Proving Temple's hypothesis for ¹A₁, ³B₂ and ¹B₂ in He₂H₂⁴⁺ (T shape, R = 1.5 bohr)

Two electrons move in the continuum around fixed nuclei: He(1), He(2) and H(2) are each a distance R from H(1), with He(1) and He(2) opposite and H(2) at right angles to them, where R = 1.5. In atomic units Ĥ = h₁ + h₂ + 1/r₁₂, with h = −∇²/2 − 1/r_H(1) − 2/r_He(1) − 2/r_He(2) − 1/r_H(2). Energies omit the nuclear repulsion, 1/1.5 + 2·2/1.5 + 2·2/2.1213 + 4/3 ≈ 6.552. The point group is C2v, with H(1) at (0, 0, −0.25), He(1) at (0, 1.50, −0.25), He(2) at (0, −1.50, −0.25) and H(2) at (0, 0, 1.25). In each of the sectors ¹A₁ (totally symmetric), ³B₂ (transforming like y) and ¹B₂, the levels are E₀ ≤ E₁ ≤ …, with each multiplet counted once. How much repulsion must a bound on E₁ keep for Temple's inequality to bound E₀?

Bounds are rounded outwards (lower ones and ρ down, upper ones up). Gaps and widths come from the printed numbers, and the gaps are rounded up.

For a normalized ψ of K symmetrized correlated Gaussians, λ = ⟨Ĥ⟩ is an upper bound and r = (Ĥ − λ)ψ is the residual. If λ < ρ ≤ E₁, then (Ĥ − E₀)(Ĥ − ρ) ≥ 0, which gives Temple's E₀ ≥ λ − ‖r‖²/(ρ − λ). Even with half its kinetic energy, h is certified to stay above −6.9. So with T the electrons' kinetic energy and any s > 0, Ĥ + c ≥ (T + s)/2 for c = 13.8 + s/2. Dividing the product by Ĥ + c discounts the residual's short wavelengths, and gives the weighted bound E₀ ≥ λ − μ(ρ + c)/(ρ − λ) for a certified μ ≥ 2⟨r|(T + s)⁻¹|r⟩. Both norms are rounded up far enough to cover the rounding of λ.

The states of h below −0.89 are counted by the eigenvalues above 1 of its Birman–Schwinger kernel. Expanding that in 2024 Sturmians, with a bound on the rest, shows that eigenvalue number 28 is at most 0.989, so there are only 27: 11×a₁ + 7×b₂ + 6×b₁ + 3×a₂. Gaussian orbitals |i⟩ approximate those, and 3×b₂ + 4×a₁ + 2×b₁ + a₂ more, marked °, allow for correlation. Bounds on their residuals prove h ≥ Σ eᵢ|i⟩⟨i| − 0.89(1 − P), where P projects on all 37. These are the main ones used below, with their radius about the centre of charge, their mean inverse distance from each kind of centre (which shows where they sit) and their e:

orbital | √⟨r²⟩ | ⟨1/r_H(1)⟩ | ⟨1/r_He(1)⟩ | ⟨1/r_H(2)⟩ | e
1a₁ | 1.39 | 1.00 | 0.99 | 0.60 | −4.077
1b₂ | 1.63 | 0.70 | 1.21 | 0.49 | −3.790
2a₁ | 1.53 | 0.93 | 0.84 | 0.91 | −2.944
3a₁ | 1.66 | 0.93 | 0.58 | 0.82 | −2.523
4a₁ | 2.4 | 0.58 | 0.47 | 0.46 | −1.858
2b₂ | 2.2 | 0.51 | 0.54 | 0.57 | −1.858
3b₂ | 3.0 | 0.45 | 0.48 | 0.36 | −1.608
4b₂ | 2.5 | 0.52 | 0.57 | 0.41 | −1.404
7a₁ | 3.3 | 0.44 | 0.42 | 0.36 | −1.348
8b₂° | 2.6 | 0.65 | 1.00 | 0.42 | −0.784

Without repulsion a configuration has its bare energy, the sum of its e. A state with an electron outside P is only known to lie above −4.077 − 0.89 = −4.967, a ceiling on every bound from these orbitals. Bazley's projection restores part of the repulsion: by Cauchy–Schwarz, 1/r₁₂ is at least the operator that is (Q r₁₂ Q)⁻¹ on a set Q of configurations and 0 elsewhere, so that replacement lowers every level. A bound is set either by an eigenvalue of the matrix inside Q or by something left outside. Q starts from the lowest two configurations. Each later step adds the lowest one outside if that holds the bound down, and otherwise the one that gains most at that step. The first few give a certificate: with their bare energies D on a diagonal and a rounded matrix M ≥ Q r₁₂ Q, completing squares in D + M⁻¹ − x leaves as many negative ones as there are eigenvalues below x. That is done with the exact M⁻¹ and shown rounded, without terms under 0.0005, and rounding M and x can leave it a little below the table's row for the same configurations. The conclusions use each table's last row, and not these short certificates. Each table also shows how far below λ the two bounds on E₀ fall with that ρ, rounded up.

¹A₁ has 15·16/2 (a₁⊗a₁) + 10·11/2 (b₂⊗b₂) + 8·9/2 (b₁⊗b₁) + 4·5/2 (a₂⊗a₂) = 221 configurations. With K = 256 (62 s), λ = −7.5364957, ‖r‖² = 0.0793, s = 2, c = 14.8 and μ = 4.98×10⁻⁶.

added to Q | its bare energy | ρ set by | ρ | ρ − λ | Temple gap | weighted gap
nothing |  | (1b₂)² | −7.580 | −0.0435043 | no bound | no bound
(1a₁)² | −4.077 − 4.077 = −8.154 | (1b₂)² | −7.580 | −0.0435043 | no bound | no bound
(1b₂)² | −3.790 − 3.790 = −7.580 | 1a₁ 2a₁ | −7.021 | 0.5154957 | 0.154 | 0.0000752
1a₁ 2a₁ | −4.077 − 2.944 = −7.021 | Q's matrix | −6.924 | 0.6124957 | 0.130 | 0.0000641
(2a₁)² | −2.944 − 2.944 = −5.888 | Q's matrix | −6.905 | 0.6314957 | 0.126 | 0.0000623
1b₂ 3b₂ | −3.790 − 1.608 = −5.398 | Q's matrix | −6.895 | 0.6414957 | 0.124 | 0.0000614
1a₁ 4a₁ | −4.077 − 1.858 = −5.935 | Q's matrix | −6.890 | 0.6464957 | 0.123 | 0.0000610
all 221 |  | Q's matrix | −6.840 | 0.6964957 | 0.114 | 0.0000570

In this order it takes two configurations to lift ρ above λ. For the first three, with x = −6.925:

rows of M | rows of M⁻¹, to four decimals | diagonal of D + M⁻¹ − x
1.764  −0.686  0.217 | 0.6545  0.2253  0.0003 | −0.5745
−0.686  1.994  −0.633 | 0.2253  0.6428  0.2010 | −0.0122
0.217  −0.633  1.781 | 0.0003  0.2010  0.6329 | 0.5369

The quadratic form is about −0.575(v₁ − 0.392v₂ − 0.001v₃)² + 0.537(v₃ + 0.375v₂)² + 0.0008v₂². Outside Q nothing is below 1a₁ 3a₁ at −6.600, so E₁ ≥ −6.925, against the table's −6.924.

³B₂ has 15·10 (a₁⊗b₂) + 8·4 (b₁⊗a₂) = 182 configurations. With K = 256 (66 s), λ = −7.4431876, ‖r‖² = 0.0695, s = 2, c = 14.8 and μ = 1.76×10⁻⁶.

added to Q | its bare energy | ρ set by | ρ | ρ − λ | Temple gap | weighted gap
nothing |  | 1b₂ 2a₁ | −6.734 | 0.7091876 | 0.0980 | 0.0000201
1a₁ 1b₂ | −4.077 − 3.790 = −7.867 | 1b₂ 2a₁ | −6.734 | 0.7091876 | 0.0980 | 0.0000201
1b₂ 2a₁ | −3.790 − 2.944 = −6.734 | 1b₂ 3a₁ | −6.313 | 1.1301876 | 0.0615 | 0.0000133
1b₂ 3a₁ | −3.790 − 2.523 = −6.313 | Q's matrix | −6.283 | 1.1601876 | 0.0600 | 0.0000130
2a₁ 3b₂ | −2.944 − 1.608 = −4.552 | Q's matrix | −6.274 | 1.1691876 | 0.0595 | 0.0000129
2a₁ 2b₂ | −2.944 − 1.858 = −4.802 | Q's matrix | −6.271 | 1.1721876 | 0.0593 | 0.0000129
2a₁ 4b₂ | −2.944 − 1.404 = −4.348 | Q's matrix | −6.268 | 1.1751876 | 0.0592 | 0.0000128
all 182 |  | Q's matrix | −6.242 | 1.2011876 | 0.0579 | 0.0000126

Dropping the repulsion already gives ρ > λ. For the first three, with x = −6.286:

rows of M | rows of M⁻¹, to four decimals | diagonal of D + M⁻¹ − x
2.60  −0.53  −0.32 | 0.4105  0.0918  0.0584 | −1.1705
−0.53  2.37  0.00 | 0.0918  0.4425  0.0131 | −0.0055
−0.32  0.00  2.25 | 0.0584  0.0131  0.4527 | 0.4257

The quadratic form is about −1.170(v₁ − 0.078v₂ − 0.050v₃)² + 0.429(v₃ + 0.041v₂)² + 0.0009v₂². Outside Q nothing is below 1a₁ 2b₂ at −5.935, so E₁ ≥ −6.286, against the table's −6.283.

¹B₂ has 15·10 (a₁⊗b₂) + 8·4 (b₁⊗a₂) = 182 configurations. With K = 256 (59 s), λ = −6.8987192, ‖r‖² = 0.0698, s = 2, c = 14.8 and μ = 6.88×10⁻⁶.

added to Q | its bare energy | ρ set by | ρ | ρ − λ | Temple gap | weighted gap
nothing |  | 1b₂ 2a₁ | −6.734 | 0.1647192 | 0.424 | 0.0003370
1a₁ 1b₂ | −4.077 − 3.790 = −7.867 | 1b₂ 2a₁ | −6.734 | 0.1647192 | 0.424 | 0.0003370
1b₂ 2a₁ | −3.790 − 2.944 = −6.734 | 1b₂ 3a₁ | −6.313 | 0.5857192 | 0.120 | 0.0000997
1b₂ 3a₁ | −3.790 − 2.523 = −6.313 | Q's matrix | −6.100 | 0.7987192 | 0.0874 | 0.0000750
1a₁ 4b₂ | −4.077 − 1.404 = −5.481 | Q's matrix | −6.094 | 0.8047192 | 0.0868 | 0.0000745
1b₂ 7a₁ | −3.790 − 1.348 = −5.138 | Q's matrix | −6.089 | 0.8097192 | 0.0863 | 0.0000741
1a₁ 8b₂° | −4.077 − 0.784 = −4.861 | Q's matrix | −6.084 | 0.8147192 | 0.0857 | 0.0000737
all 182 |  | Q's matrix | −6.037 | 0.8617192 | 0.0811 | 0.0000700

Dropping the repulsion already gives ρ > λ. For the first three, with x = −6.1:

rows of M | rows of M⁻¹, to four decimals | diagonal of D + M⁻¹ − x
1.218  −0.366  −0.056 | 0.8803  0.1905  0.0456 | −0.8867
−0.366  1.751  −0.248 | 0.1905  0.6219  0.0779 | −0.0121
−0.056  −0.248  2.118 | 0.0456  0.0779  0.4825 | 0.2695

The quadratic form is about −0.887(v₁ − 0.215v₂ − 0.051v₃)² + 0.272(v₃ + 0.322v₂)² + 0.0006v₂². Outside Q nothing is below 1a₁ 2b₂ at −5.935, so E₁ ≥ −6.1.

Below, E₀ is enclosed by λ and the smallest gap. Separate Ritz calculations bound E₁ from above. The width of E₀'s enclosure is given relative to the ionization energy (the ion's ground energy, from a separate trial function, less this level's upper bound: −4.073 + 7.536 = 3.463 for ¹A₁, −4.073 + 7.443 = 3.370 for ³B₂, −4.073 + 6.898 = 2.825 for ¹B₂).

sector | leading configurations of E₀ → E₁ (uncertified) | E₀ | width | E₁ | E₁ − E₀
¹A₁ | (1a₁)² (82%) → (1b₂)² (65%) | [−7.5365527, −7.5364957] | 0.0016% | [−6.84, −6.789] | [0.696, 0.748]
³B₂ | 1a₁ 1b₂ (99%) → 1b₂ 2a₁ (97%) | [−7.4432002, −7.4431876] | 0.00037% | [−6.242, −6.223] | [1.201, 1.221]
¹B₂ | 1a₁ 1b₂ (90%) → 1b₂ 2a₁ (63%) | [−6.8987892, −6.8987192] | 0.0025% | [−6.037, −5.981] | [0.861, 0.918]

The second Ritz value of ψ's Gaussians, −5.972 in ¹B₂, is above E₁ and would be a false ρ. The lowest triplet is ³B₂, as the same methods give ³A₁ ≥ −6.487, ³B₁ ≥ −5.872 and ³A₂ ≥ −5.612.